Blume–Emery–Griffiths model on the pyrochlore lattice, with J₁, J₂, J₃, J₃′, K₁ and D

The infinite pyrochlore lattice has sites (0,0,0), (1,1,0), (1,0,1), (0,1,1), repeated with periods (2,2,0), (2,0,2) and (0,2,2), with metric R² = x² + y² + z². Each site has a spin S = 0 or ±1, and H = Σ J SᵢSⱼ + Σ K Sᵢ²Sⱼ² + Σ D Sᵢ², counting each pair once, with couplings labelled by symmetry class.

class | R² | example | pairs per site
1 | 2 | (0,0,0) to (1,1,0) | 3
2 | 6 | (0,0,0) to (2,−1,1) | 6
3 | 8 | (0,0,0) to (−2,2,0), no site at its midpoint | 3
3′ | 8 | (0,0,0) to (2,2,0), a site at its midpoint | 3

Bound the ground-state energy per site, E₀, for (J₁, J₂, J₃, J₃′, K₁, D) = (6, −2, 3, 1, 2, −4), (4, 3, −3, 4, 1, 1), (−8, 4, 2, 1, 1, 7) and (5, 4, 3, 4, 1, −2).

With spatial averages Q = ⟨S²⟩, C = ⟨SᵢSⱼ⟩ and X = ⟨Sᵢ²Sⱼ²⟩, the energy per site is E = 3J₁C₁ + 6J₂C₂ + 3J₃C₃ + 3J₃′C₃′ + 3K₁X₁ + DQ. An inequality that holds in every state of a small cluster can be averaged over all the cluster's symmetry images. That makes it a linear constraint on these moments in any configuration, periodic or not. Below, a, b, c, … are the values on a cluster's sites, in order, and brackets give the classes of their pairs. Each step adds a constraint that the last optimum violates, and minimizes E again. The steps were picked from a wider search, with the final certificate known.

For (6, −2, 3, 1, 2, −4), E = −4Q + 18C₁ − 12C₂ + 9C₃ + 3C₃′ + 6X₁. Term by term, E ≥ −46 at the moments (Q, C₁, C₂, C₃, C₃′, X₁) = (1, −1, 1, −1, −1, 0).
On the pair a (0,0,0), b (1,1,0) [in class 1], ab + a²b² ≥ 0 in all 3² states, so L₁ = C₁ + X₁ ≥ 0. It was −1 at the last optimum; now linear programming gives E ≥ −40 at (1, −1, 1, −1, −1, 1).
On the triangle a (0,0,0), b (1,1,0), c (2,−1,1) [ab in class 1; ac, bc in 2], the integer N = a+b−2c has ⟨N⟩ = 0 and ⟨N²⟩ = 6Q + 2C₁ − 8C₂, so N(N−1) ≥ 0 gives L₂ = 3Q + C₁ − 4C₂ ≥ 0. It was −2; now E ≥ −34 at (1, −1, 1/2, −1, −1, 1).
On the sites of L₂, a² + b² + ab − ac − bc − a²b² ≥ 0 in all 3³ states, so L₃ = 2Q + C₁ − 2C₂ − X₁ ≥ 0. It was −1; now E ≥ −28 at (1, −1, 0, −1, −1, 1).
On the regular tetrahedron a (0,0,0), b (2,2,0), c (2,0,2), d (0,2,2) [bc, bd, cd in 3; ab, ac, ad in 3′], b² + c² + d² + ab + ac + ad + 2bc + 2bd + 2cd ≥ 0 in all 3⁴ states, so L₄ = Q + 2C₃ + C₃′ ≥ 0. It was −2; now E ≥ −22 at (1, −1, 0, −1, 1, 1).
On the regular tetrahedron a (0,0,0), b (1,1,0), c (1,0,1), d (0,1,1), add these lines, whose means follow the arrows:
  a² + b² + c² + d² → 4Q
  2(ab + ac + ad + bc + bd + cd) → 12C₁
Over 3⁴ states the least sum is 0, so L₅ = Q + 3C₁ ≥ 0. It was −2, but (1, −1/3, 2/3, −1, 1, 1/3) still reaches −22.
On the sites of L₁, −a² − b² + a²b² ≥ −1 in all 3² states, so L₆ = 1 − 2Q + X₁ ≥ 0. It was −2/3; now E ≥ −14 at (1, −1/3, 1/3, −1, 1, 1).
On (2,2,0), (0,1,1), (2,0,2) [ab, bc in 2; ac in 3], −ab + ac − bc ≥ −1 in all 3³ states, so L₇ = 1 − 2C₂ + C₃ ≥ 0. It was −2/3; now E ≥ −12 at (1, −1/3, 1/3, −1/3, −1/3, 1).
The certificate is E + 12 = 3L₃ + 3L₄ + 5L₅ + 9L₆ + 3L₇, in which no term is negative. From above, a search of periodic cells suggests S = −1 where 2x + y ≡ 0, 1 mod 4; otherwise S = +1 (8-site cell). Per cell SᵢSⱼ sums to −8 over 24, 16 over 48, −8 over 24 and −8 over 24 pairs, which matches the optimum, so E₀ = −12.
Relative to the ordering energy (a uniformly random configuration’s energy minus this one’s), 12, the gap went 283%, 233%, 183%, 133%, 83%, 83%, 17%, 0, and dropping one constraint reopens it to 9.1% (L₃), 40% (L₄), 83% (L₅), 42% (L₆) or 17% (L₇). For general couplings the multipliers are 6J₃′ − 3J₂ − 3J₃ on L₃, 3J₃′ on L₄, J₁ + J₂ + J₃ − 2J₃′ on L₅, (J₁ − 5J₂ − 5J₃ + 13J₃′ − D)/2 on L₆, 3J₃ − 6J₃′ on L₇ and (J₁ + J₂ + J₃ + J₃′ − 6K₁ − D)/2 on (1 − X₁). Varying K₁ alone, the proof holds for K₁ ≤ 2.

For (4, 3, −3, 4, 1, 1), E = Q + 12C₁ + 18C₂ − 9C₃ + 12C₃′ + 3X₁. With L₁ to L₇, E ≥ −201/5 at (3/5, −1/5, −1, 1, −1, 1/5).
On (0,0,0), (−2,2,0) [in class 3], (a−b)(a−b−1) ≥ 0 gives L₈ = Q − C₃ ≥ 0. It was −2/5; now E ≥ −39 at (1, −1/3, −1, 1, −1, 1).
On (0,0,0), (2,2,0), (1,0,1) [ac in 1; bc in 2; ab in 3′], a² + c² + ab + ac + bc − a²c² ≥ 0 in all 3³ states, so L₉ = 2Q + C₁ + C₂ + C₃′ − X₁ ≥ 0. It was −4/3; now E ≥ −23 at (1, −1/3, −1, 1, 1/3, 1).
On (2,2,0), (1,0,1), (3,1,2) [all pairs in class 2], ab + ac + bc ≥ −1 in all 3³ states, so L₁₀ = 1 + 3C₂ ≥ 0. It was −2; now E ≥ −19 at (1, −1/3, −1/3, 1, −1/3, 1).
On a (2,1,−1), b (0,0,0), c (1,1,0), d (2,2,0), e (0,1,1), add:
  2(a² + c² + d²) + b² + e² → 8Q
  2(ac + ad + bc + be + cd + ce) → 12C₁
  2(ab + de) → 4C₂
  2(ae + bd) → 4C₃′
  −(b²c² + c²e²) − 2a²d² → −4X₁
Over 3⁵ states the least sum is 0, so L₁₁ = 2Q + 3C₁ + C₂ + C₃′ − X₁ ≥ 0. It was −2/3, but (1, 0, −1/3, 1, −2/3, 1) still reaches −19.
On the rectangle a (−2,1,−1), b (0,0,0), c (−2,2,0), d (0,1,1) [ac, bd in 1; ab, cd in 2; ad, bc in 3], N = a+b−c−d has ⟨N⟩ = 0 and ⟨N²⟩ = 4Q − 4C₁ + 4C₂ − 4C₃, so N(N−1) ≥ 0 gives L₁₂ = Q − C₁ + C₂ − C₃ ≥ 0. It was −1/3; now E ≥ −17 at (1, 0, 0, 1, −1, 1).
The certificate is E + 17 = 13L₆ + 3L₉ + 6L₁₁ + 9L₁₂ + 3(1 + C₃′) + (1 − X₁). Take S = −1 at (0,0,0), (1,1,0), (−2,2,0), (−1,3,0), (1,0,1), (0,1,1), (3,2,1), (2,3,1), (0,−2,2), (−2,0,2), (3,1,2), (1,3,2), (0,−1,3), (−1,0,3), (2,1,3), (1,2,3); otherwise S = +1, with periods (4,4,0), (4,0,4), (0,4,4) (32-site cell). Per cell SᵢSⱼ sums to 0 over 96, 0 over 192, 96 over 96 and −96 over 96 pairs, which matches the optimum, so E₀ = −17.
Relative to the ordering energy, 2 + 17 = 19, the gap went 122%, 116%, 32%, 11%, 11%, 0, and dropping one constraint reopens it to 47% (L₆), 3.5% (L₉), 11% (L₁₁) or 11% (L₁₂). For general couplings the multipliers are (12J₂ + 3J₃ − D)/2 on L₆, (18J₂ + 12J₃ − 3J₁)/2 on L₉, (3J₁ − 6J₂ − 6J₃)/2 on L₁₁, −3J₃ on L₁₂, 3J₃′ − 6J₂ − 3J₃ on (1 + C₃′) and (−3J₃ − 6K₁ − D)/2 on (1 − X₁). Varying D alone, the proof holds for D ≤ 3.

For (−8, 4, 2, 1, 1, 7), E = 7Q − 24C₁ + 24C₂ + 6C₃ + 3C₃′ + 3X₁. With L₁ to L₁₂, E ≥ −265/9 at (5/9, 1, −1/3, −7/9, 1, 1/9).
On the sites of L₁, (a−b)(a−b−1) ≥ 0 gives L₁₃ = Q − C₁ ≥ 0. It was −4/9; now E ≥ −25 at (1, 1, −1/3, −1, 1, 1).
On (−1,−1,0), (0,0,0), (1,0,1) [ab, bc in 1; ac in 2], (2b−a−c)(2b−a−c−1) ≥ 0 gives L₁₄ = 3Q − 4C₁ + C₂ ≥ 0. It was −4/3; now E ≥ −17 at (1, 2/3, −1/3, −1, 1, 1).
On (0,0,0), (−2,2,0), (−2,0,2) [all pairs in class 3], ab + ac + bc ≥ −1 in all 3³ states, so L₁₅ = 1 + 3C₃ ≥ 0. It was −2, but (1, 2/3, −1/3, −1/3, −1/3, 1) still reaches −17.
On the regular hexagon a (1,1,0), b (2,2,0), c (1,0,1), d (3,2,1), e (2,0,2), f (3,1,2) [ab, ac, bd, ce, df, ef in 1; ad, ae, bc, bf, cf, de in 2; af, be, cd in 3], N = a−b−c+d+e−f has ⟨N⟩ = 0 and ⟨N²⟩ = 6Q − 12C₁ + 12C₂ − 6C₃, so N(N−1) ≥ 0 gives L₁₆ = Q − 2C₁ + 2C₂ − C₃ ≥ 0. It was −2/3; now E ≥ −9 at (1, 7/9, 1/9, −1/3, −1/3, 1).
The certificate is E + 9 = 3L₄ + 4L₆ + 4L₁₅ + 12L₁₆ + (1 − X₁). Take S = −1 where y ≡ 0, 1 mod 4; otherwise S = +1 (8-site cell). Per cell SᵢSⱼ sums to 8 over 24, −16 over 48, −8 over 24 and −8 over 24 pairs, and the moments are (1, 1/3, −1/3, −1/3, −1/3, 1), so E₀ = −9.
Relative to the ordering energy, 6 + 9 = 15, the gap went 136%, 107%, 53%, 53%, 0, and dropping one constraint reopens it to 17% (L₄), 20% (L₆), 53% (L₁₅) or 53% (L₁₆). The simpler choice of S = 0 everywhere has moments (0, 0, 0, 0, 0, 0), so the certificate's nonzero terms are L₆ = 1, L₁₅ = 1 and 1 − X₁ = 1, and it lies 4·1 + 4·1 + 1 = 9 above the lower bound.

For (5, 4, 3, 4, 1, −2), E = −2Q + 15C₁ + 24C₂ + 9C₃ + 12C₃′ + 3X₁. With L₁ to L₁₆, E ≥ −33/2 at (1, 0, −1/3, −1/6, −2/3, 1).
On (0,0,0), (2,2,0), (2,0,2) [bc in 3; ab, ac in 3′], ab + ac + bc ≥ −1 in all 3³ states, so L₁₇ = 1 + C₃ + 2C₃′ ≥ 0. It was −1/2; now E ≥ −269/17 at (9/17, −1/17, −1/3, −1/51, −25/51, 1/17).
On a (0,0,0), b (1,1,0), c (2,2,0), d (1,0,1), e (0,1,1), f (2,0,2), g (0,2,2), add:
  b² + c² + d² + e² + f² + g² → 6Q
  ab + ad + ae + bc + bd + be + de + df + eg → 9C₁
  bf + bg + cd + ce + dg + ef → 6C₂
  cf + cg + fg → 3C₃
  ac + af + ag → 3C₃′
  −(b²c² + d²f² + e²g²) → −3X₁
Over 3⁷ states the least sum is 0, so L₁₈ = 2Q + 3C₁ + 2C₂ + C₃ + C₃′ − X₁ ≥ 0. It was −6/17; now E ≥ −175/13 at (9/13, 1/13, −1/3, −5/39, −17/39, 5/13).
On the sites of L₁₈, add:
  6(a² + c² + f² + g²) + 2(b² + d² + e²) → 30Q
  6(ab + ad + ae + bc + df + eg) + 3(bd + be + de) → 45C₁
  6(bf + bg + cd + ce + dg + ef) → 36C₂
  12(cf + cg + fg) → 36C₃
  12(ac + af + ag) → 36C₃′
  −(b²d² + b²e² + d²e²) → −3X₁
Over 3⁷ states the least sum is 0, so L₁₉ = 10Q + 15C₁ + 12C₂ + 12C₃ + 12C₃′ − X₁ ≥ 0. It was −40/13; now E ≥ −655/53 at (49/53, 1/53, −1/3, 35/159, −97/159, 45/53).
On a (2,1,−1), b (1,2,−1), c (0,0,0), d (1,1,0), e (2,2,0), f (1,0,1), g (0,1,1), add:
  6d² + 5(a² + b² + c² + e² + f² + g²) → 36Q
  6(ab + ae + be + cf + cg + fg) − 6(ad + bd + cd + de + df + dg) → 0, in class 1
  6(ac + af + bc + bg + ef + eg) → 36C₂
  6(ag + bf + ce) → 18C₃′
  −(a²d² + b²d² + c²d² + d²e² + d²f² + d²g²) − 2(a²b² + a²e² + b²e² + c²f² + c²g² + f²g²) → −18X₁
Over 3⁷ states the least sum is 0, so L₂₀ = 2Q + 2C₂ + C₃′ − X₁ ≥ 0. It was −44/159; now E ≥ −81/7 at (1, 1/21, −1/3, −1/7, −1/3, 1).
The certificate is E + 81/7 = 9L₆ + (16/7)L₁₀ + (15/7)L₁₈ + (4/7)L₁₉ + 3L₂₀ + (2/7)(1 − X₁). Take S = −1 where 3x − z ≡ 0, 1, 3, 4, 7 mod 10; otherwise S = +1 (20-site cell). Per cell SᵢSⱼ sums to 4 over 60, −40 over 120, −12 over 60 and −12 over 60 pairs, and the moments are (1, 1/15, −1/3, −1/5, −1/5, 1), so −81/7 ≤ E₀ ≤ −51/5. The gap, (15/7)·(2/15) + (4/7)·(6/5) + 3·(2/15) = 48/35, comes from L₁₈ = 2/15, L₁₉ = 6/5 and L₂₀ = 2/15. The search did not close it.
Relative to the ordering energy, 51/5, the gap went 62%, 55%, 32%, 21%, 13%, and dropping one constraint widens it to 65% (L₆), 25% (L₁₀), 19% (L₁₈), 28% (L₁₉) or 21% (L₂₀). The simpler choice of S = 0 where 3x + y − 3z ≡ 2, 10 mod 16; S = −1 for 0, 6, 12; otherwise S = +1 (16-site cell) has moments (7/8, 1/12, −1/3, −1/8, −1/6, 3/4), so the certificate's nonzero terms are L₁₈ = 7/24, L₁₉ = 7/4, L₂₀ = 1/6 and 1 − X₁ = 1/4, and it lies (15/7)·(7/24) + (4/7)·(7/4) + 3·(1/6) + (2/7)·(1/4) = 123/56 above the lower bound.

The searches whose results were kept took 0.5 s.